Weighted clusters for the mixed-field Ising antiferromagnet on the bilayer ruby lattice, J = (1, 1, 1), g = 1.2, h = 1

Spins 1/2 with Pauli matrices X, Y, Z sit on the infinite bilayer ruby lattice. Its 2D cell has twelve sites (A1 to A12), and A4(0,1) is A4 shifted by (0,1) cells. Each cell's 30 bonds form three symmetry classes:
class 1, J₁ = 1: A1–A3, A1–A9, A2–A4, A2–A5, A3–A9, A4–A5, A6–A8, A6–A12, A7–A10, A7–A11, A8–A12, A10–A11 (in a layer, making triangles)
class 2, J₂ = 1: A1–A2, A1–A4(0,1), A2–A9(−1,0), A3–A4(1,0), A3–A5, A5–A9(0,−1), A6–A10(1,0), A6–A11, A7–A8, A7–A12(−1,0), A8–A10(0,1), A11–A12(0,−1) (in a layer, making hexagons)
class 3, J₃ = 1: A1–A8, A2–A7, A3–A6, A4–A10, A5–A11, A9–A12 (rungs, making dimers)
H = Σ J ZᵢZⱼ − h Σ Xᵢ − g Σ Zᵢ counts each bond once, with g = 1.2 and h = 1. Bound the ground-state energy per site, e.

Bounds are rounded outwards (lower ones down, upper ones up). Unless stated otherwise, gaps and percentages come from the printed numbers.

Let z₁, z₂, z₃ be the means of ⟨ZZ⟩ over each class, x that of ⟨X⟩ over the sites and m that of ⟨Z⟩ over the sites. Then e = z₁ + z₂ + 0.5 z₃ − x − 1.2 m. A site's X term anticommutes with its half of its bonds plus its Z term, of norm 3.7. Their squares add, so e ≥ −√(1² + 3.7²) ≥ −3.8328.

Any state bounds e from above. These repeat a unit along the given cell vectors, perhaps with commuting or disjoint gates on top, so that interval arithmetic can evaluate them on the infinite lattice.
optimized unit | repeated by | e ≤
24 unentangled spins | (1,0) (1,−2) | −1.9953
24 spins with 60 commuting gates exp(−iθSᶻSᶻ), one a bond, in local axes | (1,0) (1,−2) | −1.9980
two 12-site clusters | (1,0) (1,−2) | −1.9977
two 12-site clusters joined by eight 3-site gates | (1,0) (1,−2) | −1.9981

For Anderson's cluster bound, spread one cell's total couplings, 12 for z₁, 12 for z₂, 6 for z₃, −12 for x and −14.4 for m, over the matching terms in a cluster, to make an operator W. Averaged over its symmetry copies, ⟨W⟩ = 12e in the ground state, so e ≥ λ/12 for its lowest eigenvalue λ. The weights can be tuned, and other terms added with weights that cancel over equivalent places, since neither changes that average. These are four of 34 clusters tried with tuned weights, each the best trade-off of bound and simplicity in its size range, except IV, picked as a weaker contrast:
I, a square with three of its ten neighbours: A1, A2, A5, A3, A4, A8, A7
II, a class-3 bond with seven of its eight neighbours: A1, A8, A3, A6, A9, A12, A4(0,1), A10(0,1), A2
III, a class-1 bond with its seven neighbours and two further sites: A1, A3, A9, A6, A8, A2, A5, A4(1,0), A4(0,1), A7, A11
IV, A1 with four of its five neighbours and six further sites: A1, A3, A9, A2, A4(0,1), A5, A5(0,1), A6, A12, A4, A2(0,1)

The table has certified lower bounds on e, with the number of free weights in brackets. The gap is from a row's best bound to the best trial state's energy, relative to that energy's magnitude, 1.9981.
cluster | sites | bonds by class | equal weights | tuned weights | added pair terms | gap | seconds
I | 7 | 4+3+2 | −2.3297 | −2.0377 (18) | −2.0275 (79) | 1.5% | 1
II | 9 | 6+3+4 | −2.2892 | −2.0230 (26) | −2.0099 (150) | 0.59% | 11
III | 11 | 6+6+4 | −2.4467 | −2.0167 (17) | −2.0112 (95) | 0.66% | 18
IV | 11 | 10+4+2 | −2.2117 | −2.0316 (16) | −2.0302 (82) | 1.6% | 11
On II, tuned weights close 91% of the gap from −2.2892 and added pair terms 4.5%. The 9 sites of II beat the 11 of IV by 0.0203.

Number the sites of I from 1 to 7. Each row's terms share its weight evenly.
for | terms | equal weight | mean in a ground state of that W | tuned weight
z₁ | 1–4 | 3 | −0.918 | 0.07
z₁ | 2–3 | 3 | −0.935 | 4.1
z₁ | 2–5 | 3 | −0.746 | 4.11
z₁ | 3–5 | 3 | 0.708 | 3.72
z₂ | 1–2 | 4 | −0.971 | 9.64
z₂ | 3–4 | 4 | −0.903 | 0.32
z₂ | 6–7 | 4 | −0.924 | 2.04
z₃ | 1–6 | 3 | −0.929 | 1.43
z₃ | 2–7 | 3 | −0.962 | 4.57
x | 1 | −12/7 | 0.151 | −3.22
x | 2 | −12/7 | 0.180 | −5.69
x | 3 | −12/7 | 0.288 | −0.26
x | 4 | −12/7 | 0.359 | 0
x | 5 | −12/7 | 0.636 | 0
x | 6 | −12/7 | 0.340 | −0.86
x | 7 | −12/7 | 0.201 | −1.97
m | 1 | −72/35 | 0.967 | −4.39
m | 2 | −72/35 | −0.961 | −5.73
m | 3 | −72/35 | 0.930 | −0.31
m | 4 | −72/35 | −0.906 | −0.13
m | 5 | −72/35 | 0.769 | −0.17
m | 6 | −72/35 | −0.918 | −1.28
m | 7 | −72/35 | 0.958 | −2.39
Equal weights let m be −0.961 on site 2 but 0.967 on the equivalent site 1. Tuning gives these two terms the weights −5.7 and −4.4, and both means become 0.054 in a mixture of the tuned W's lowest states. With these rounded weights, interval Cholesky factorization proves W ≥ −24.4608, so e ≥ −2.0384. The table's −2.0377 comes from a separate certificate, with the weights tuned to seven decimals.

That optimum still tells apart operators that the lattice makes equivalent. Added terms equalize the sets (a), (b) and (c) in turn, each the best of up to four tried, using twelve of the 61 further free weights.
set | added terms | mean just before its turn | weight
(a) | X₁X₂ | 0.340 | −0.34
(a) | X₃X₄ | 0.574 | 0.75
(a) | X₆X₇ | 0.332 | −0.41
(b) | X₁Z₄ | 0.063 | 0.28
(b) | Z₁X₄ | −0.048 | 0.1
(b) | X₂Z₃ | 0.030 | 0.22
(b) | Z₂X₃ | 0.092 | 0.01
(b) | X₂Z₅ | 0.029 | 0.02
(b) | Z₂X₅ | 0.012 | −0.21
(b) | X₃Z₅ | −0.053 | −0.21
(b) | Z₃X₅ | 0.011 | −0.21
(c) | Y₁Y₄ | 0.016 | −0.37
(c) | Y₂Y₃ | 0.047 | 0.08
(c) | Y₂Y₅ | 0.069 | 0.27
(c) | Y₃Y₅ | 0.250 | 0.02
The 23 earlier weights are now 0.24, 4.02, 4, 3.74, 6.91, 5.02, 0.07, 2.24, 3.76, −2.6, −4.11, −2.33, −1.67, −0.04, −0.38, −0.87, −3.64, −4.39, −2, −1.84, −0.14, −0.92, −1.47. With this rounding, W ≥ −24.3803, so e ≥ −2.0317, a gain of 0.0067. With unrounded weights, the three steps bring 71%, 16% and 13% of the gain. The table's −2.0275 comes from a separate certificate, with all 79 free weights tuned to seven decimals.

The best lower bound is the table's entry for II with added pair terms, whose certificate isn't printed. So −2.0099 ≤ e ≤ −1.9981, which is 0.0028 to 0.0146 below the unentangled state's −1.9953. Diagonalizing 12 sites with periods (1,0) (0,1) gives an uncertified −1.6295, which the upper bound rules out for the infinite lattice.
uncertified mean | optimum of cluster II | best trial state | difference × coefficient in e
z₁ | −0.3175 | −0.3159 | 0.0016
z₂ | −0.8509 | −0.8753 | −0.0244
z₃ | −0.8450 | −0.8769 | −0.0160
x | 0.3674 | 0.3251 | 0.0423
m | 0.0429 | 0.0361 | 0.0082
The last column adds up to 0.0117, which differs from cluster II's gap of 0.0118 owing to rounding.

Retuning cluster III, without added terms, at other values of h gives these bounds, beside some of its uncertified means:
h | e ≥ | x
0.25 | −1.8446 | 0.09
0.5 | −1.8782 | 0.18
0.75 | −1.9352 | 0.28
1.25 | −2.1234 | 0.48
1.5 | −2.2536 | 0.56
2 | −2.5716 | 0.70
Used as a trial state at another h, the original ground state has energy e + (−x)(h − 1), which can't be below that row's bound. Since e ≤ −1.9981, h = 1.25 gives x ≤ (−2.1234 + 1.9981)/(−0.25) ≤ 0.502 and h = 0.75 gives x ≥ (−1.9352 + 1.9981)/0.25 ≥ 0.251.